A sum of squares for six Majorana fermions with eight couplings

The γᵢ are Hermitian, with γᵢγⱼ + γⱼγᵢ = 2δᵢⱼ, and act on 8 states, of both fermion parities. A string is a Hermitian product such as iγ₁γ₂, and squares to 1. Enclose the lowest eigenvalue E₀ of
  (a) H = iγ₂γ₆ + iγ₅γ₆ − γ₁γ₂γ₃γ₄ − γ₁γ₂γ₃γ₅ + γ₁γ₂γ₄γ₆ + γ₁γ₃γ₄γ₅ + γ₂γ₃γ₄γ₆ + γ₂γ₄γ₅γ₆
  (b) H = iγ₂γ₆ − iγ₅γ₆ − γ₁γ₂γ₃γ₄ + 2γ₁γ₂γ₃γ₅ + γ₁γ₂γ₄γ₆ + γ₁γ₃γ₄γ₅ − 2γ₂γ₃γ₄γ₆ + 2γ₂γ₄γ₅γ₆
  (c) H = −iγ₂γ₆ − iγ₅γ₆ + γ₁γ₂γ₃γ₄ − γ₁γ₂γ₃γ₅ − γ₁γ₂γ₄γ₆ + γ₁γ₃γ₄γ₅ − γ₂γ₃γ₄γ₆ + γ₂γ₄γ₅γ₆

Bounds are rounded outwards (lower ones down, upper ones up). Unless stated otherwise, percentages come from the rounded numbers as printed.

(a) Giving each term its own lowest eigenvalue, E₀ ≥ −8. The aim is to write the energy as a constant plus squares A†A, whose means cannot be negative. Take
  A₁ = 3γ₁γ₂γ₄γ₆ + 6γ₂γ₃γ₄γ₆ − 3γ₁γ₆ − 5iγ₂γ₃γ₄γ₅ + γ₁γ₂γ₅γ₆ − 2γ₁γ₃γ₅γ₆ − 2γ₁γ₄γ₅γ₆ − 6γ₃γ₄γ₅γ₆
    A₁†A₁ = 124 − 12γ₂γ₃γ₄γ₅ − 60γ₁γ₂γ₃γ₅ − 24γ₁γ₂γ₃γ₄ + 60iγ₅γ₆ + 48γ₁γ₃γ₄γ₅ + 24γ₁γ₂γ₄γ₅ − 30iγ₁γ₂γ₃γ₄γ₅γ₆ + 60iγ₂γ₆
  A₂ = 2γ₂ − 3γ₄ − γ₁γ₂γ₃ + 3γ₁γ₃γ₄ + 3γ₁γ₄γ₅ − 5γ₁γ₂γ₆
    A₂†A₂ = 57 − 18γ₁γ₂γ₃γ₄ − 12γ₁γ₂γ₄γ₅ + 30γ₁γ₂γ₄γ₆ + 6γ₂γ₃γ₄γ₅ + 30γ₂γ₃γ₄γ₆ + 30γ₂γ₄γ₅γ₆
Let W = A₁†A₁ + 2A₂†A₂, and compare it with the energy term by term:
operator | coefficient in W | in 60H
iγ₂γ₆ | 60 | 60
iγ₅γ₆ | 60 | 60
γ₁γ₂γ₃γ₄ | −24 + 2·(−18) = −60 | −60
γ₁γ₂γ₃γ₅ | −60 | −60
γ₁γ₂γ₄γ₆ | 2·30 = 60 | 60
γ₁γ₃γ₄γ₅ | 48 | 60
γ₂γ₃γ₄γ₆ | 2·30 = 60 | 60
γ₂γ₄γ₅γ₆ | 2·30 = 60 | 60
γ₂γ₃γ₄γ₅ | −12 + 2·6 = 0 | 0
γ₁γ₂γ₄γ₅ | 24 + 2·(−12) = 0 | 0
iγ₁γ₂γ₃γ₄γ₅γ₆ | −30 | 0
1 | 124 + 2·57 = 238 | 0
So 60H = W − 238 + 12γ₁γ₃γ₄γ₅ + 30iγ₁γ₂γ₃γ₄γ₅γ₆. As ⟨W⟩ ≥ 0 and no string's mean exceeds 1 in size, E₀ ≥ (−238 − 12 − 30)/60 = −14/3 ≥ −4.6667.

For an upper bound, start from the state with iγ₁γ₃ = iγ₂γ₄ = iγ₅γ₆ = −1. With c = cos θ and s = sin θ, U = exp(iθG/2) has U†PU = cP + i·sPG if P anticommutes with G. Apply U in turn for
  G = iγ₂γ₅, c₁ = 21/29, s₁ = −20/29
  G = iγ₃γ₅, c₂ = 12/13, s₂ = 5/13
  G = iγ₄γ₅, c₃ = 15/17, s₃ = 8/17
  G = iγ₁γ₅, c₄ = 12/13, s₄ = −5/13
Only products of the fixed strings have nonzero means in the starting state, so ⟨iγ₂γ₆⟩ = ⟨γ₁γ₃γ₄γ₅⟩ = s₁ = −20/29, ⟨iγ₅γ₆⟩ = −c₁c₂c₃c₄ = −45360/83317, ⟨γ₁γ₂γ₃γ₄⟩ = c₁c₂c₃c₄ = 45360/83317, ⟨γ₁γ₂γ₃γ₅⟩ = c₁c₂s₃ = 2016/6409, ⟨γ₁γ₂γ₄γ₆⟩ = s₁s₂s₃c₄ + c₂s₄ = −39180/83317, ⟨γ₂γ₃γ₄γ₆⟩ = −s₂c₃ = −75/221, ⟨γ₂γ₄γ₅γ₆⟩ = −c₂c₄ + s₁s₂s₃s₄ = −66992/83317. This gives ⟨H⟩ = −20/29 − 45360/83317 − 45360/83317 − 2016/6409 − 39180/83317 − 20/29 − 75/221 − 66992/83317 ≤ −4.3964.

Hence −4.6667 ≤ E₀ ≤ −4.3964, a gap of 6.1% of the trial energy's depth below the spectrum's mean (at 0). Numerically (uncertified) E₀ ≈ −4.5517, so the upper bound has 57% of the slack. Of the unrounded lower bound's slack in the ground state, in shares rounded to add up, the squares in turn hold 38%, 17%, and the leftover terms 45%.

(b) Term by term, E₀ ≥ −11. Take
  A₁ = 3iγ₁γ₃ − iγ₂γ₄ + 2iγ₂γ₅ − iγ₄γ₅ + γ₁γ₂γ₃γ₆ + γ₁γ₃γ₅γ₆
    A₁² = 17 − 6γ₁γ₂γ₃γ₄ + 12γ₁γ₂γ₃γ₅ + 6γ₁γ₃γ₄γ₅ + 6iγ₂γ₆ − 6iγ₅γ₆
  A₂ = γ₂ − 2γ₁γ₂γ₃ − 2γ₁γ₂γ₅ − 3γ₁γ₄γ₆
    A₂†A₂ = 18 + 6γ₁γ₂γ₄γ₆ − 12γ₂γ₃γ₄γ₆ + 12γ₂γ₄γ₅γ₆
Let W = A₁² + A₂†A₂:
operator | in W | in 6H
iγ₂γ₆ | 6 | 6
iγ₅γ₆ | −6 | −6
γ₁γ₂γ₃γ₄ | −6 | −6
γ₁γ₂γ₃γ₅ | 12 | 12
γ₁γ₂γ₄γ₆ | 6 | 6
γ₁γ₃γ₄γ₅ | 6 | 6
γ₂γ₃γ₄γ₆ | −12 | −12
γ₂γ₄γ₅γ₆ | 12 | 12
1 | 17 + 18 = 35 | 0
So 6H = W − 35. As ⟨W⟩ ≥ 0, E₀ ≥ −35/6 ≥ −5.8334.

For an upper bound, start from the state with iγ₃γ₄ = iγ₁γ₅ = 1, iγ₂γ₆ = −1. Apply U in turn for
  G = iγ₃γ₅, c₁ = 21/29, s₁ = 20/29
  G = iγ₂γ₄, c₂ = 21/29, s₂ = 20/29
  G = iγ₁γ₃, c₃ = 15/17, s₃ = −8/17
Then ⟨iγ₂γ₆⟩ = ⟨γ₁γ₃γ₄γ₅⟩ = −c₂ = −21/29, ⟨iγ₅γ₆⟩ = ⟨γ₁γ₂γ₃γ₄⟩ = 0, ⟨γ₁γ₂γ₃γ₅⟩ = −s₂ = −20/29, ⟨γ₁γ₂γ₄γ₆⟩ = c₁s₃ = −168/493, ⟨γ₂γ₃γ₄γ₆⟩ = c₁c₃ = 315/493, ⟨γ₂γ₄γ₅γ₆⟩ = −s₁ = −20/29. This gives ⟨H⟩ = −21/29 + 2·(−20/29) − 168/493 − 21/29 − 2·(315/493) + 2·(−20/29) = −2872/493 ≤ −5.8255.

Hence −5.8334 ≤ E₀ ≤ −5.8255, a gap of 0.14% of the trial energy's depth below the spectrum's mean (at 0). Numerically E₀ ≈ −5.82843, so the lower bound has 63% of the slack. The squares hold 100%, 0%.

(c) Term by term, E₀ ≥ −8. Take
  A₁ = 5iγ₅γ₆ − 3iγ₂γ₄ − 3iγ₁γ₂γ₄γ₅ − 3iγ₂γ₃γ₄γ₅
    A₁†A₁ = 52 + 30γ₂γ₄γ₅γ₆ − 30γ₁γ₂γ₄γ₆ − 30γ₂γ₃γ₄γ₆
  A₂ = 10γ₂ + 10γ₅ − 9iγ₆ + 5γ₁γ₂γ₃ − 9γ₁γ₃γ₄ + 4γ₁γ₃γ₅
    A₂†A₂ = 403 − 180iγ₂γ₆ + 180γ₁γ₂γ₃γ₄ − 180γ₁γ₂γ₃γ₅ − 180iγ₅γ₆ + 180γ₁γ₃γ₄γ₅
Let W = 6A₁†A₁ + A₂†A₂:
operator | in W | in 180H
iγ₂γ₆ | −180 | −180
iγ₅γ₆ | −180 | −180
γ₁γ₂γ₃γ₄ | 180 | 180
γ₁γ₂γ₃γ₅ | −180 | −180
γ₁γ₂γ₄γ₆ | 6·(−30) = −180 | −180
γ₁γ₃γ₄γ₅ | 180 | 180
γ₂γ₃γ₄γ₆ | 6·(−30) = −180 | −180
γ₂γ₄γ₅γ₆ | 6·30 = 180 | 180
1 | 6·52 + 403 = 715 | 0
So 180H = W − 715. Thus E₀ ≥ −143/36 ≥ −3.9723.

For an upper bound, start from the state with iγ₁γ₄ = iγ₂γ₆ = 1, iγ₃γ₅ = −1. Apply U in turn for
  G = iγ₁γ₃, c₁ = 21/29, s₁ = −20/29
  G = iγ₁γ₅, c₂ = 21/29, s₂ = −20/29
  G = iγ₂γ₄, c₃ = 15/17, s₃ = −8/17
Then ⟨iγ₂γ₆⟩ = c₃ = 15/17, ⟨iγ₅γ₆⟩ = ⟨γ₁γ₂γ₃γ₄⟩ = 0, ⟨γ₁γ₂γ₃γ₅⟩ = −s₃ = 8/17, ⟨γ₁γ₂γ₄γ₆⟩ = c₁c₂ = 441/841, ⟨γ₁γ₃γ₄γ₅⟩ = −c₃ = −15/17, ⟨γ₂γ₃γ₄γ₆⟩ = −s₁ = 20/29, ⟨γ₂γ₄γ₅γ₆⟩ = c₁s₂ = −420/841. This gives ⟨H⟩ = −15/17 − 8/17 − 441/841 − 15/17 − 20/29 − 420/841 ≤ −3.9487.

Hence −3.9723 ≤ E₀ ≤ −3.9487, a gap of 0.60% of the trial energy's depth below the spectrum's mean (at 0). Numerically E₀ ≈ −3.9681, so the upper bound has 82% of the slack. The squares hold 31%, 69%.